Young-diagram inequalities for the SU(4) chain with bond pattern J, J, J′, J′

For each n ∈ ℤ, the sites aₙ, bₙ, cₙ and dₙ have four states (colours), P swaps two sites, and

H = Σₙ [P(aₙ, bₙ) + P(bₙ, cₙ) + 2 [P(cₙ, dₙ) + P(dₙ, aₙ₊₁)]].

Bound the ground-state energy per cell, e, in exact rationals.

Bounds and percentage ranges are rounded outwards (lower ends down, upper ends up), but values after ≈ are rounded to the nearest. The gap and percentages come from the printed bounds.

Averaged over n, let x = ⟨P(aₙ, bₙ) + P(bₙ, cₙ)⟩/2 and y = ⟨P(cₙ, dₙ) + P(dₙ, aₙ₊₁)⟩/2, so that e = 2x + 4y. A block here is two groups of sites, with one coupling inside each and one between them. The sum P(A) of all swaps in a group equals Σ(column − row) over the boxes of its Young diagram, which has at most four rows and is written by row lengths. The swaps across are P(A; B) = P(A ∪ B) − P(A) − P(B), and α⊗β → γ gives the diagrams of A, B and A ∪ B. A block's lowest level, averaged over its images under the lattice's symmetries, is a linear inequality on the means, and a linear program combines these.

Single bonds give x ≥ −1 and y ≥ −1, so e ≥ −2 − 4 = −6. Such blocks of three, four, five or six gain nothing in x and y alone.

Bring in the uncoupled p = ⟨P(bₙ, dₙ) + P(dₙ, bₙ₊₁)⟩/2, which must cancel in the end:
- 2P(b₁, d₁; c₁) − P(b₁, d₁) is least for [11]⊗[1] → [111], at 2(−3 + 1) − (−1) = −3, tied with [2]⊗[1] → [21], so 2x + 2y − p ≥ −3.
- P(b₁, c₁, a₂, b₂; d₁) is least for [211]⊗[1] → [2111], at −5 + 2 = −3, so y + p ≥ −3/2.
Then e = (2x + 2y − p) + y + (y + p) ≥ −3 − 1 − 3/2 = −11/2 = −5.5. An optimal point is x = −3/4, y = −1, p = −1/2.

Bring in the uncoupled q = ⟨P(cₙ, aₙ₊₁)⟩ and r = ⟨P(bₙ, aₙ₊₁) + P(cₙ, bₙ₊₁)⟩/2, which must cancel in the end:
- 2P(b₁, d₁, b₂; c₁, a₂) − P(c₁, a₂) is least for [111]⊗[2] → [2111], at 2(−5 + 3 − 1) − 1 = −7, tied with [21]⊗[11] → [2111] and [21]⊗[2] → [221], so 4x + 4y − q + 4r ≥ −7.
- 2P(b₁, a₂; c₁) − P(b₁, a₂) is least for [11]⊗[1] → [111], at 2(−3 + 1) − (−1) = −3, tied with [2]⊗[1] → [21], so 2x + 2q − r ≥ −3.
- 2P(c₁, a₂; d₁) − P(c₁, a₂) is least for [11]⊗[1] → [111], at 2(−3 + 1) − (−1) = −3, tied with [2]⊗[1] → [21], so 4y − q ≥ −3.
Then e = (4/7)(2x + 2y − p) + (1/14)(4x + 4y − q + 4r) + (2/7)(2x + 2q − r) + (4/7)(y + p) + (1/2)(4y − q) ≥ −12/7 − 1/2 − 6/7 − 6/7 − 3/2 = −38/7 ≈ −5.4286. An optimal point is x = −6/7, y = −13/14, p = −4/7, q = −5/7, r = −1/7.

All two-group blocks of up to six among seven consecutive sites (ordered a₁, b₁, c₁, d₁, a₂, …), with 15 unknowns, give e ≥ −119/22 ≈ −5.4091 from 8 inequalities, a separate certificate that is not printed. The uncoupled p, q and r were picked with hindsight, by trying subsets of the means in this program's certificate.

From above, take products of antisymmetrized blocks. A swap is −1 inside one, and between blocks its mean is the chance of equal colours. Periods of 1, 2 and 3 cells were searched.
- Single sites, repeated every cell: give colour 1 to a₁, c₁ and colour 2 to b₁, d₁. Then x = 0 and y = 0, so e ≤ 0.
- Pairs, repeated every cell: antisymmetrize a₁b₁ in colours {1, 2} and c₁d₁ in colours {3, 4}. Then x = (−1 + 0)/2 = −1/2 and y = (−1 + 0)/2 = −1/2, so e ≤ −3.
- Up to four sites, repeated every cell: antisymmetrize b₁c₁d₁a₂ in a singlet. Then x = (1/4 − 1)/2 = −3/8 and y = −1, so e ≤ −19/4 = −4.75.

Numerically, weighted clusters of 8 sites certify e ≥ −5.296 (0.9 s for the best cluster tried), and a matrix-product state of bond dimension 32 certifies e ≤ −5.114 (3 s). The gap between the rational bounds −119/22 (from all two-group blocks) and −19/4 is 0.659, about 10% of the best upper bound's depth below the infinite-temperature energy of 1.5. By the numerical bounds, the rational lower bound's own error is 17 to 45% of that gap.

The matrix-product state has x = −0.658, y = −0.950, p = −0.374, q = −0.813 and r = −0.106 (uncertified).